Lower bounds from spin-reflection positivity for a C₁₁H₁₁ radical with one square in the Pariser–Parr–Pople model

The molecule is C₁₁H₁₁, with the SMILES [CH2]C=C1C=CC1=CC=CC=C. Its 11 carbons, numbered in that order, have one π orbital each, and the 11 bonds are 1–2–…–11 and 3–6. The Hamiltonian is H = −t Σ hᵢⱼ + U Σ nᵢ↑nᵢ↓ + Σ Vᵢⱼ(nᵢ − 1)(nⱼ − 1), where hᵢⱼ = Σσ (c†ᵢσ cⱼσ + h.c.) hops along a bond. Here t = 2.4 eV and U = 11.13 eV. The geometry is idealized as flat, with bonds of 1.4 Å, regular rings, radial bonds from the rings and 120° angles in the chains; 1–2–3–6, 3–6–7–8, 6–7–8–9, 7–8–9–10 and 8–9–10–11 are trans. The last sum has each pair of atoms once. At r Å apart, Vᵢⱼ is the Mataga–Nishimoto form U/(1 + Ur/14.4) rounded to 0.01 eV, which at the shortest distances gives 5.35 eV at 1.40 Å, 4.40 eV at 1.98 Å and 3.87 eV at 2.425 Å.

E(M) is the lowest energy of this finite lattice model with 11 π electrons and Sᶻ = M, that is, with total spin at least M. We certify these energies and the spin gap.

Bounds are rounded outwards (lower ones down, upper ones up), unless marked ≈. Differences and percentages come from the printed numbers, and errors marked < are rounded up.

Atoms 1, 3, 5, 7, 9 and 11 form one sublattice, against five in the other, and we start from half the difference, M = 1/2. Exchange particles and holes for the down spins, with a sign on one sublattice. A state becomes a 462×462 matrix W, indexed by the occupations a of six up electrons and b of six down holes. H acts as L(W) = TW + WT + D∘W, where T is the spinless hopping, ∘ multiplies entries, and D(a, b) = ½Σᵢⱼ Vᵢⱼ(aᵢ − bᵢ)(aⱼ − bⱼ) with Vᵢᵢ = 11.13 eV. Moving one electron from atom 1 to 2 costs D = 11.13 − 5.35 = 5.78 eV. The matrix V has no eigenvalue below 4.53 eV, so the cross term −a·Vb is minus a Gram matrix.

Replacing a Hermitian W by |W| can't raise that term and changes no other, so some lowest state has W₀ ⪰ 0 (Lieb). If W ≻ 0 and L(W) ⪰ eW, then E(1/2) tr(W₀W) = tr(W₀L(W)) ≥ e tr(W₀W). This matrix form of Barta's bound needs only 462×462 factorizations for 213,444 amplitudes. The Hückel levels are ±5.553, ±4.157, ±2.962, ±2.400, ±0.840 and 0 eV. W = 1 has L(W) = 2T, so the lowest six give e ≈ 2×(−15.912) = −31.824 eV. The best determinant found gives −17.10034 eV and a converged Lanczos vector −19.12128 eV. Errors below are measured from the latter, as shares of the correlation energy between the two, 2.02094 eV.

The matrix exp(−βT) is a projected spin-density-wave state, and multiplying its entries by exp(−gD), a Jastrow factor, keeps it positive (β and g are in 1/eV). With tr W² = 1 and δ = 10⁻⁷ added to the diagonal, the largest e and the Rayleigh quotient bracket E(1/2) (a dash is below −100):

β | g = 0 | g = 0.02 | g = 0.05 | g = 0.07 | g = 0.1
0.15 | [−23.0, −14.1] | [−23.6, −13.3] | [−24.5, −11.9] | [−25.1, −11.0] | [−25.9, −9.7]
0.3 | [−69, −17.4] | [−27.4, −17.4] | [−21.2, −16.9] | [−21.8, −16.3] | [−22.8, −15.0]
0.4 | [–, −17.5] | [−58, −17.9] | [−20.9, −18.0] | [−20.7, −17.7] | [−21.7, −16.8]
0.7 | [–, −16.5] | [–, −17.5] | [−39, −18.52] | [−25.2, −18.75] | [−21.6, −18.51]
1.5 | [–, −15.4] | [–, −16.7] | [−68, −18.0] | [−51, −18.51] | [−39, −18.66]
3 | [–, −15.1] | [–, −16.4] | [−96, −17.8] | [−77, −18.34] | [−63, −18.56]

The best lower bound here, at β = 0.4 and g = 0.07, errs by 78%, and the best upper bound, at β = 0.7 and g = 0.07, by 18%. Lanczos vectors grown from W = 1 needn't be positive, so δ is tuned for their lower bounds.

steps | least eigenvalue of W | δ | E(1/2) ≥ | error | E(1/2) ≤ | error
4 | −0.03 | 0.1 | −24.37 | 260% | −16.015 | 154%
8 | −0.01 | 0.1 | −21.73 | 129% | −18.693 | 21%
12 | −0.01 | 0.3 | −25.13 | 297% | −19.014 | 5.3%
16 | −0.002 | 0.03 | −24.29 | 256% | −19.092 | 1.4%
24 | −3×10⁻⁴ | 0.003 | −21.60 | 123% | −19.12065 | 0.031%
32 | −9×10⁻⁵ | 0.001 | −20.54 | 70% | −19.12123 | 0.0025%
48 | −10⁻⁶ | 3×10⁻⁵ | −19.221 | 4.9% | −19.12128 | <0.0005%

After 113 Lanczos steps, W's eigenvalues begin 0.810, 0.317, 0.214, 0.204 and 0.167, and three of the 462 are below 10⁻⁷. With δ = 10⁻⁹ it proves −19.12129 ≤ E(1/2) ≤ −19.12128 eV, in 3.2 s. Other sectors go the same way.

M | size of W | free electrons | E(M) ≥ | E(M) ≤ | E(M) − E(M − 1)
1/2 | 462 | −31.824 | −19.1213 | −19.1212 | –
3/2 | 330 | −30.144 | −18.0120 | −18.0119 | [1.1092, 1.1094]
5/2 | 165 | −25.344 | −15.0170 | −15.0169 | [2.9949, 2.9951]
7/2 | 55 | −19.420 | −11.5681 | −11.5680 | [3.4488, 3.4490]
9/2 | 11 | −11.106 | −6.7764 | −6.7763 | [4.7916, 4.7918]
11/2 | 1 | 0.000 | 0.0000 | 0.0000 | [6.7763, 6.7764]

So the ground state is a doublet, and the lowest state of higher spin is 1.1092 to 1.1094 eV above it, against 1.680 eV for free electrons.